Exactly solvable pieces for the spin-5/2 Heisenberg model on the bond-decorated square-octagon lattice, J = (1, 1)

Spins 5/2 sit on the infinite square-octagon lattice with an extra site on every bond. Its 2D cell has ten sites (A1 to A4, B1 to B4, C1, C2), and C1(0,1) is C1 shifted by (0,1) cells. Each cell's twelve bonds form two symmetry classes:
class 1, J₁ = 1: A1–B1, A1–B2, A2–B1, A2–B3, A3–B3, A3–B4, A4–B2, A4–B4 (making octagons)
class 2, J₂ = 1: A1–C1, A2–C2, A3–C1(0,1), A4–C2(1,0) (making three-site paths)
H = Σ J Sᵢ·Sⱼ counts each bond once, with ħ = 1. Bound the ground-state energy per site, e.

Decimal bounds are rounded outwards (lower ones down, upper ones up). Gaps and percentages come from the printed numbers.

Let cₖ be the mean of ⟨S·S⟩ over class k. The classes have 4/5 and 2/5 bonds per site, so e = (4/5)c₁ + (2/5)c₂. An operator inequality on a small piece, averaged over its symmetry copies, constrains c₁ and c₂ in any state. Minimizing e under such constraints gives a lower bound. A piece's sites are numbered as listed, and a sum of spins shares its letter with its quantum number.

Single bonds allow −35/4 ≤ c₁, c₂ ≤ 25/4, so e ≥ −21/2, with the optimum c = (−35/4, −35/4).

Stars.
(a) On the three-arm star {A1, B1, B2, C1}, K = S₂+S₃+S₄ and T = S₁+K give S₁·K = (1/2)T(T+1) − (1/2)K(K+1) − 35/8, with minimum −85/4 at (K, T) = (15/2, 5) (next −75/4 at (13/2, 4), then −65/4 at (11/2, 3)). Its bonds 1–2, 1–3 (class 1) and 1–4 (class 2) give 2c₁ + c₂ ≥ −85/4, which the last optimum's −105/4 violates.
By (a), e = (2/5)(2c₁ + c₂) ≥ −17/2, now at c = (−55/8, −15/2).

Trial states give upper bounds.
Put B1, B2, B3, B4, C1 and C2 down and A1, A2, A3 and A4 up in every cell. Then 8 of 8 and 4 of 4 bonds are antiparallel, so c = (−25/4, −25/4) and e ≤ −15/2 = −7.5.
On each antiparallel bond, with i up and j down, now apply exp(−2iθ SˣᵢSʸⱼ), and write s = sin θ, u = cos θ. These gates commute, and a partner of spin S shortens a site's mean spin by u^(2S). Summing 2S over a site's partners gives m = 15 (A1, A2, A3, A4) and 10 (B1, B2, B3, B4, C1, C2). With g = uᵐ⁻¹, a gated bond's ⟨S·S⟩ is multiplied by gᵢgⱼ + s(gᵢ + gⱼ):
  c₁ = −(25/4)u²³ − (25/4)su⁹ − (25/4)su¹⁴
  c₂ = −(25/4)u²³ − (25/4)su⁹ − (25/4)su¹⁴
At s = 0.08, c ≈ (−6.76893, −6.76893) and e ≤ −8.1227.

Each row keeps the pieces above it, except in the last column. Gaps run from the exact fractions above to the −8.1227 of the gated state, relative to its magnitude.
pieces added | inequalities kept for these pieces (the strongest for each left side) | e ≥ | gap | e ≥ from these and single bonds
single bonds | 4 | −10.5000 | 29% | −10.5000
stars | 4 | −8.5000 | 4.6% | −8.5000
Of the inequalities kept in all rows together, three aren't printed above, as no bound in the table needs them.

So −8.5000 ≤ e ≤ −8.1227. With e ≤ −8.1227, the inequalities above force c₁ ≤ −5.778; c₂ ≤ −2.806.

Varying J₂ alone also uses:
  2c₁ ≥ −15, from equal weights on the two-arm star {A1, B1, B2}
  2c₂ ≥ −15, from equal weights on the two-arm star {C1, A1, A3(0,−1)}
The bound is then a broken line:
J₂ | optimal c | e ≥
0 to 1 | (−15/2, −25/4) | −6 − (5/2)J₂
1 to 2 | (−55/8, −15/2) | −11/2 − 3J₂